Two spinless fermions on a ring with two barriers

Two spinless fermions (ħ = m = 1) move in the continuum on a ring of circumference 8, with −4 ≤ x ≤ 4, in the potential v(x) = 0.5χ[−2.25, −1.75] + 2χ[1.75, 2.25], where χ is 1 on its interval and 0 elsewhere. They have the Gaussian repulsion w(r) = 0.5 exp(−4r²) along the chord r = (8/π)|sin(πΔx/8)|. E is the lowest level without flux. What does a flux Φ of half a quantum do?

Bounds, including those on one-particle levels, are rounded outwards (lower ones down, upper ones up). Tabulated gaps come from the printed numbers.

The lowest one-particle levels are:
Φ | orbital | free wavenumber | energy to first order in v | certified at least
0 | 1 | 0 | 0 + 0.156250 | 0.096159
0 | 2, 3 | ±(1/4)π | 0.308425 + 0.156250 ± 0.152265 | 0.312136, 0.555497
0 | 4, 5 | ±(1/2)π | 1.233701 + 0.156250 ± 0.140674 | 1.248250, 1.527220
½ | 1, 2 | ±(1/8)π | 0.077106 + 0.156250 ± 0.093149 | 0.131223, 0.217543
½ | 3, 4 | ±(3/8)π | 0.693957 + 0.156250 ± 0.088422 | 0.761735, 0.918867
Dropping w gives E ≥ 0.096159 + 0.312136 = 0.408295.

A preliminary trial state gives E ≤ 0.41. Bazley's inequality w ≥ P[P(w + c)⁻¹P]⁻¹P − c holds for any projection P and shift c > 0. If P keeps the orbital products with energy under the cutoff 0.41 + c, all others stay at or above 0.41, and a finite matrix gives the bound. For the orbitals (1,2) alone, ⟨w⟩ ≈ 0.0625 − 0.0610 ≈ 0.0015 would become 1/4.977 − 0.2 ≈ 0.0009 at c = 0.2. The cutoff 0.61 keeps one state and gives 0.409. The best trial state's main configurations in the first eight orbitals have these uncertified weights.
orbitals | energy | in that matrix's lowest state | in the best trial state
(1,2) | 0.096159 + 0.312136 = 0.408295 | 1.0000 | 1.0000
all others | – | under 0.0005 | under 0.0005

Rayleigh–Ritz gives upper bounds, and gaps are relative to w's effect, 0.00151.
c | cutoff | states | lower | upper | gap | time
0.2 | 0.61 | 1 | 0.40923 | 0.40986 | 42% | 60 ms
1 | 1.41 | 4 | 0.40963 | 0.40985 | 15% | 60 ms
3 | 3.41 | 15 | 0.409749 | 0.409832 | 5.5% | 60 ms
10 | 10.41 | 46 | 0.409787 | 0.409812 | 1.7% | 80 ms
30 | 30.41 | 144 | 0.409791 | 0.409806 | 0.99% | 0.12 s
So 0.409791 ≤ E ≤ 0.409806. Even without w, the enclosures of the orbital energies would leave a gap of 1.3×10⁻⁵. The trial state has ⟨w⟩ ≈ 0.00145 and largest natural occupations 1.000, 1.000, under 0.001, under 0.001.

The same method encloses the other state.
state | bound without w | main orbitals and weight | lower | upper | minus E
lowest level at Φ = ½ | 0.348766 | (1,2), over 99% | 0.350611 | 0.350637 | [−0.059195, −0.059154]
The flux lowers the ground state by between 0.059154 and 0.059195.

Other repulsions give:
w | ground state at Φ = 0 | at Φ = ½ | shift
0.05 exp(−4r²) | [0.40844, 0.40847] | [0.34895, 0.34899] | [−0.05952, −0.05945]
0.125 exp(−4r²) | [0.40867, 0.40870] | [0.34923, 0.34927] | [−0.05947, −0.05940]
0.25 exp(−4r²) | [0.40905, 0.40907] | [0.34970, 0.34973] | [−0.05937, −0.05932]
0.75 exp(−4r²) | [0.41050, 0.41052] | [0.35148, 0.35152] | [−0.05904, −0.05898]